Free energy of a spin-1 Heisenberg cluster of five sites

Quantum spins a, b, c, d, e of size 1 have H = ΣJ S·S′ = a·b + b·d + b·e − (c·d + c·e). With ħ and Boltzmann's constant 1, bound F = −T ln Z at T = 2.

Bounds are rounded outwards (lower ones down, upper ones up), and the gaps between them come from the printed numbers.

There are 3⁵ = 243 states. With X = S(S + 1) = 2, the means mₙ of Hⁿ over them are m₁ = 0, m₂ = ΣJ²XX′/3 = (3×2² + 2×2²)/3 = 20/3 and, with no triangles, m₃ = −ΣJ³XX′/6 = −(3×2² − 2×2²)/6 = −2/3. Exact integer traces give the next ones as 1112/9, −30, 86056/27, −110782/81.

Adding angular momenta, b·(a + d + e) ≥ −4 and −c·(d + e) ≥ −2, so H ≥ −6. Likewise b·(a + d + e) ≤ 3 and −c·(d + e) ≤ 3, so H ≤ 6.

Z/243 is the mean over the spectrum of φ(x) = exp(−(1/2)x), whose derivatives alternate in sign. A Gauss, Radau or Lobatto rule replaces the spectrum by a few weighted nodes with the same first K moments. It fixes none, one or both of those two ends as nodes, and the others are the roots of an orthogonal polynomial. By Hermite's remainder it overestimates Z if it has a node at −6, and otherwise underestimates it.
K = 2: Radau gives (5/32) φ(−6) + (27/32) φ(10/9) ≈ 3.138 + 0.484, so F ≥ −13.561.
   Radau gives (27/32) φ(−10/9) + (5/32) φ(6) ≈ 1.47058 + 0.00778, so F ≤ −11.767.
K = 3: Lobatto gives (449/4770) φ(−6) + 0.8148 φ(1/44) + (431/4734) φ(6) ≈ 1.8907 + 0.8056 + 0.0045, so F ≥ −12.974.
   Gauss, from the roots of 30x² + 3x − 200, gives 0.49032 φ(−2.6325) + 0.5097 φ(2.532) ≈ 1.8286 + 0.1437, so F ≤ −12.344.
K = 4: Radau, from the roots of 1293x² − 3072x − 5063, gives 0.059365 φ(−6) + 0.63523 φ(−1.1201) + 0.3054 φ(3.496) ≈ 1.1924 + 1.1121 + 0.0532, so F ≥ −12.702.
   Radau, from the roots of 1347x² + 3336x − 5423, gives 0.29576 φ(−3.5961) + 0.64786 φ(1.1195) + 0.056384 φ(6) ≈ 1.786 + 0.370 + 0.003, so F ≤ −12.525.
K = 5: Lobatto, from the roots of 69159x² − 1992x − 274495, gives 0.044106 φ(−6) + 0.45517 φ(−1.9779) + 0.4606 φ(2.007) + 0.04009 φ(6) ≈ 0.8859 + 1.2237 + 0.1689 + 0.0020, so F ≥ −12.635.
   Gauss, from the roots of 10671x³ + 1782x² − 197591x − 4766, gives 0.17525 φ(−4.3755) + 0.6399 φ(−0.02412) + 0.1848 φ(4.233) ≈ 1.5624 + 0.6477 + 0.0223, so F ≤ −12.592.
K = 6: Radau, from the roots of x³ − 3.1071x² − 10.738x + 12.374, gives 0.03588 φ(−6) + 0.3174 φ(−2.665) + 0.5331 φ(0.9662) + 0.1136 φ(4.806) ≈ 0.721 + 1.203 + 0.329 + 0.010, so F ≥ −12.620.
   Radau, from the roots of x³ + 3.2342x² − 10.920x − 12.795, gives 0.1110 φ(−4.924) + 0.5299 φ(−0.9750) + 0.3272 φ(2.665) + 0.03187 φ(6) ≈ 1.302 + 0.863 + 0.086 + 0.002, so F ≤ −12.610.

Twenty traces took 0.02 s. Gaps are relative to −T ln 243 − F, which is 1.63 at the last row's midpoint.
K | F ≥ | F ≤ | gap
6 | −12.6193 | −12.6103 | 0.55%
7 | −12.6162 | −12.6145 | 0.10%
8 | −12.61559 | −12.61533 | 0.016%
9 | −12.615475 | −12.615436 | 0.0024%
10 | −12.6154566 | −12.6154515 | 0.00031%
11 | −12.61545458 | −12.61545395 | 3.9×10⁻⁵%
For the lower bound at K = 6, the bond-by-bond floor −8 gives −12.6292, and the floor −5.89 from a certified diagonalization gives −12.6187.

The susceptibility has χT = tr M²e^(−H/T)/Z, with M = ΣSᶻ. The same rules bound that trace, on the spectrum weighted by M², and it is divided by the opposite bound on Z. The mean of M² over all states is ΣX/3 = 10/3, that of M²H is (2/9)ΣJXX′ = 8/9, and higher powers of H give 604/27, 148/27, 34988/81, 5476/243. With K = 12:
T | F ≥ | F ≤ | χT ≥ | χT ≤
8 | −44.363 | −44.362 | 3.226 | 3.227
4 | −22.806 | −22.805 | 3.142 | 3.143
2 | −12.616 | −12.615 | 3.091 | 3.092
1 | −8.394 | −8.393 | 3.328 | 3.330
1/2 | −6.933 | −6.927 | 3.71 | 3.78